The order of the levels of a potential that changes its power

In the continuum in three dimensions, H = −∇² + V(r) (ħ = 1, mass ½), with V(r) = 4(1 + r²)^(3/4). A level's label starts with its number of radial nodes plus one. In what order do the lowest levels come, and how short a proof does each step have?

Bounds are rounded outwards (lower ones down, upper ones up), and each staircase's heights away from the curve that it bounds, sometimes with an extra margin. Gaps between levels come from the printed numbers.

At a fixed energy ε, the reduced radial function obeys w″ = Qw, with Q = ℓ(ℓ + 1)/r² + (V − ε). By Sturm's theorem its zeros count the sector's levels below ε, and raising Q can only remove zeros. So a staircase above Q can prove that one level is below ε, and a staircase below Q that the next is above. The table lists consecutive levels from a validated integration, with the running number of states, not counting spin. It then gives the uncertified kinetic energy, the gap to the next level, between the middles of their intervals and relative to the lower one's kinetic energy, a separating ε, and the fewest steps found for the two staircases, with at most 60 each and round radii.

level | E between | states | ⟨T⟩ | gap | ε | steps
1s | 8.882 and 8.883 | 1 | 2.33 | 133% | 10 | 6 + 2
1p | 11.983 and 11.984 | 4 | 3.76 | 76% | 14 | 6 + 8
2s | 14.859 and 14.860 | 5 | 5.04 | 2.6% | – | none found
1d | 14.991 and 14.992 | 10 | 5.13 | 54% | 16 | 10 + 6
2p | 17.743 and 17.744 | 13 | 6.34 | 2.8% | – | none found
1f | 17.923 and 17.924 | 20 | 6.46 | 40% | 19 | 10 + 6
3s | 20.4805 and 20.4806 | 21 | 7.55 | 1.3% | – | none found
2d | 20.5801 and 20.5802 | 26 | 7.61 | 2.8% | – | none found
1g | 20.790 and 20.791 | 35 | 7.74 | – | – | –

Three of these pairs of staircases are written out below. On a step of height ±k², let a be k times its length. Then y = w′/w becomes k(y + k tanh a)/(k + y tanh a) for +k², and k(y − k tan a)/(k + y tan a) for −k². w starts at zero, and the last step adds a zero if it's entered with y < −k. A wall is an infinitely high step, which starts w at zero or ends the count. Each row gives the radius where a step ends, its height (proved in interval arithmetic), a, the new y and the zeros so far. The proof itself uses unrounded a and y.

For 1p < 14, Q = 2/r² − 14 + 4(1 + r²)^(3/4), and a staircase above Q must give at least one zero:
r | height | a | y | zeros
0.34 | wall | – | ∞ | 0
0.64 | 7.65 | 0.8298 | 4.065 | 0
1.4 | −3.94 | 1.509 | −0.8205 | 0
1.8 | −1.56 | 0.4996 | −2.342 | 0
2.5 | 4 | 1.400 | 15.58 | 1
∞ | wall | – | – | 1

For 2s > 14, Q = 4(1 + r²)^(3/4) − 14, and a staircase below Q must give at most one zero:
r | height | a | y | zeros
0.52 | −10.01 | 1.645 | −0.2359 | 0
1.25 | −9.22 | 2.217 | 3.439 | 1
1.5 | −5.9 | 0.6072 | 0.8828 | 1
1.7 | −4.32 | 0.4157 | −0.02923 | 1
1.9 | −2.93 | 0.3423 | −0.6432 | 1
2.15 | −1.42 | 0.2979 | −1.209 | 1
2.45 | 0.6 | 0.2324 | −1.605 | 1
∞ | 3.21 | – | k ≈ 1.792 | 1

For 1d < 16, Q = 6/r² − 16 + 4(1 + r²)^(3/4), and a staircase above Q must give at least one zero:
r | height | a | y | zeros
0.42 | wall | – | ∞ | 0
0.66 | 22.54 | 1.139 | 5.831 | 0
0.85 | 3.03 | 0.3307 | 3.086 | 0
1.05 | −1.68 | 0.2592 | 1.681 | 0
1.55 | −3.48 | 0.9327 | −0.3767 | 0
1.75 | −2.59 | 0.3219 | −0.9907 | 0
2 | −1.12 | 0.2646 | −1.712 | 0
2.3 | 1.03 | 0.3045 | −2.813 | 0
2.95 | 6.68 | 1.680 | 26.10 | 1
∞ | wall | – | – | 1

For 2p > 16, Q = 2/r² − 16 + 4(1 + r²)^(3/4), and a staircase below Q must give at most one zero:
r | height | a | y | zeros
0.41 | 0.39 | 0.2560 | 2.492 | 0
1.65 | −7.31 | 3.353 | 1.598 | 1
1.95 | −4.55 | 0.6399 | 0.006224 | 1
2.25 | −2.5 | 0.4743 | −0.8040 | 1
2.6 | −0.16 | 0.1400 | −1.200 | 1
∞ | 2.89 | – | k ≈ 1.700 | 1

For 1f < 19, Q = 12/r² − 19 + 4(1 + r²)^(3/4), and a staircase above Q must give at least one zero:
r | height | a | y | zeros
0.61 | wall | – | ∞ | 0
0.89 | 18.33 | 1.199 | 5.138 | 0
1.1 | 2.35 | 0.3219 | 2.748 | 0
1.3 | −1.83 | 0.2706 | 1.518 | 0
1.8 | −3.47 | 0.9314 | −0.4711 | 0
2 | −2.62 | 0.3237 | −1.124 | 0
2.25 | −1.17 | 0.2704 | −2.000 | 0
2.55 | 0.98 | 0.2970 | −4.110 | 0
3.4 | 8.73 | 2.511 | 3.203 | 1
∞ | wall | – | – | 1

For 3s > 19, Q = 4(1 + r²)^(3/4) − 19, and a staircase below Q must give at most two zeros:
r | height | a | y | zeros
1.1 | −15.1 | 4.274 | 1.820 | 1
1.9 | −11.8 | 2.748 | 4.161 | 2
2.2 | −6.5 | 0.7649 | 0.6678 | 2
2.45 | −4 | 0.5000 | −0.3592 | 2
2.8 | −1.8 | 0.4696 | −1.204 | 2
∞ | 1.5 | – | k ≈ 1.225 | 2